Temple's bound for LiHe₂H₃⁹⁺ as a piece of the triangular lattice

Nuclei 1–6, of charges 2, 1, 1, 1, 3, 2, are fixed in the xy plane at (0,3), (1,2), (2,1), (3,0), (4,1) and (6,1), with x in units of 0.4 and y in units of 0.4√3. An electron in ℝ³, at distances r₁, …, r₆ from them, has H = −½Δ − 2/r₁ − 1/r₂ − 1/r₃ − 1/r₄ − 3/r₅ − 2/r₆ in atomic units. We enclose its ground energy E from a trial function's mean ⟨H⟩ and variance σ².

Bounds are rounded outwards (lower ones down, upper ones up), and gaps come from the printed numbers. Each basis's ⟨H⟩ and Eckart's numerator are rounded up, and ρ and Eckart's denominator down.

The point group is Cs, and no two sites are equivalent. The distances, which the sums use unrounded, are
site | to 1 | to 2 | to 3 | to 4 | to 5 | to 6 | others' charge/distance, summed | ⟨H⟩ in its 1s orbital
1 | 0 | 0.8 | 1.6 | 2.4 | 2.12 | 2.77 | 4.43 | −6.29
2 | 0.8 | 0 | 0.8 | 1.6 | 1.39 | 2.12 | 7.48 | −6.19
3 | 1.6 | 0.8 | 0 | 0.8 | 0.8 | 1.6 | 8.75 | −6.71
4 | 2.4 | 1.6 | 0.8 | 0 | 0.8 | 1.39 | 7.90 | −6.28
5 | 2.12 | 1.39 | 0.8 | 0.8 | 0 | 0.8 | 6.67 | −11.0
6 | 2.77 | 2.12 | 1.6 | 1.39 | 0.8 | 0 | 6.29 | −7.88

The ground state has no node, so the group leaves it unchanged, and all trial functions below are invariant too. If ρ is at most the next level of that symmetry, then ⟨(H−E)(H−ρ)⟩ ≥ 0, so E ≥ ⟨H⟩ − σ²/(ρ − ⟨H⟩) once ⟨H⟩ < ρ. Birman–Schwinger with N Sturmian shells on each of the 6 sites and a bounded tail certifies these floors under the first three such levels:
N | lowest | second | third | time
2 | −14.7 | −11.2 | −11.1 | 20 ms
4 | −12.0 | −8.20 | −7.59 | 30 ms
6 | −11.4 | −7.80 | −7.05 | 90 ms
8 | −11.3 | −7.72 | −6.94 | 0.4 s
10 | −11.22 | −7.697 | −6.901 | 2.2 s
So take ρ = −7.7.

As a first trial function u, add up
e^(−10r₃²);
e^(−10r₄²);
4e^(−1.2r₅²) + 10e^(−10r₅²);
2e^(−10r₆²).
With T = −½Δ and V = T − H, normalized u has ⟨T⟩ = 4.02, ⟨V⟩ = 14.79, ‖Tu‖² = 61.6, 2⟨Tu,Vu⟩ = 202.2 and ⟨V²⟩ = 284.2. So ⟨H⟩ is in [−10.78, −10.77] and σ² = ‖Hu‖² − ⟨H⟩² ≈ 61.6 − 202.2 + 284.2 − 116.1, from unrounded integrals, is at most 27.6, which gives E ≥ −10.78 − 27.6/3.07 ≥ −19.8.

Now give each site Gaussians with exponents 0.25×2.5ʲ, j = 0–31 for s, 1–10 for p, 1–6 for d and 2–4 for f, and keep their combinations of that symmetry; the interval integrals take 14 s. Temple uses the Ritz vector, and Lehmann's bound is Temple's maximized over the basis, which grows in j or in angular momentum, whichever gives the smaller σ². The split is the percentage of σ² within 0.04 of a site, from 0.04 to 0.4, and beyond 0.4 (uncertified).
basis | size | ⟨H⟩ | σ² ≤ | split | Temple | Lehmann | its gap/(−E)
s, j≤3 | 24 | −10.79 | 23.6 | 42/52/6 | −18.5 | −15.4 | 41%
s, j≤6 | 42 | −11.13 | 15.2 | 87/12/1 | −15.6 | −13.8 | 24%
s, j≤10 | 66 | −11.147 | 3.21 | 91/6/3 | −12.08 | −11.92 | 6.9%
s, j≤15 | 96 | −11.147 | 0.584 | 52/29/19 | −11.32 | −11.31 | 1.5%
s, j≤20 | 126 | −11.1474 | 0.325 | 14/53/33 | −11.242 | −11.230 | 0.74%
sp, j≤20 | 246 | −11.1594 | 0.0753 | 41/35/24 | −11.182 | −11.180 | 0.18%
spd, j≤20 | 354 | −11.16063 | 0.0323 | 95/3/2 | −11.1700 | −11.1697 | 0.081%
spd, j≤25 | 384 | −11.16063 | 0.00499 | 66/23/11 | −11.1621 | −11.1620 | 0.012%
spd, j≤31 | 420 | −11.160636 | 0.00206 | 17/56/27 | −11.16124 | −11.16109 | 0.0041%
spdf, j≤31 | 492 | −11.160651 | 0.000736 | 38/35/27 | −11.16087 | −11.16081 | 0.0014%
In the last row Temple's bound is 0.000736/3.46 ≈ 0.00021 under ⟨H⟩, and beats the Sturmian floor −11.22.

Raising the top exponent from 2.3×10⁷ to 2.2×10⁹ divides σ² by 6.5 and lifts Temple's bound by 0.0079, while the unrounded ⟨H⟩ moves by less than 10⁻⁹. A missing cusp costs variance in proportion to (charge × ψ)² at the site. The best ψ has |ψ| = 0.014 at {1}, |ψ| = 0.079 at {2}, |ψ| = 0.43 at {3}, |ψ| = 0.38 at {4}, |ψ| = 3.0 at {5} and |ψ| = 0.62 at {6}, which, counting every site, predicts shares of <1%, <1%, <1%, <1%, 98% and 2%; within 0.04 of the sites, the row spd, j≤20 has <1%, <1%, <1%, <1%, 98% and 2%. In the row s, j≤3, Lehmann's vector cuts Temple's error, measured from −11.160651, 1.7-fold although only 66% of it is the wanted state; 17% is the last row's second Ritz state, at −7.68.

Leaving out some of the 492 functions moves the two unrounded bounds as follows:
left out | ⟨H⟩ rises by | Lehmann falls by
j>10 | 4.5×10⁻⁵ | 0.65
exponents up to 0.625 | 0.00011 | 0.00031
p | 0.00069 | 0.010
d | 0.00090 | 0.0082
f | 1.5×10⁻⁵ | 0.00028
those on {1} | 6.3×10⁻⁶ | 1.8×10⁻⁵
those on {2} | 6.2×10⁻⁵ | 0.00028
those on {3} | 0.0017 | 0.0051
those on {4} | 0.0014 | 0.014
those on {5} | 0.45 | 2.7
those on {6} | 0.012 | 0.0095

With ρ = −8.2 from N = 4, Temple's last gap would be 0.00025 in place of 0.00021. Lehmann's method with two levels under ρ = −6.91 gives E ≥ −11.16078. Its floor for the second level of this symmetry, with the second Ritz value, puts that level in [−7.67678, −7.67649], which is [3.48387, 3.48429] above E. By Eckart's inequality, at most (⟨H⟩ − E)/(ρ − E) ≤ 0.00013/3.46 ≤ 3.8×10⁻⁵ of the last Ritz vector's squared norm lies outside the true state. Altogether −11.16078 ≤ E ≤ −11.160651.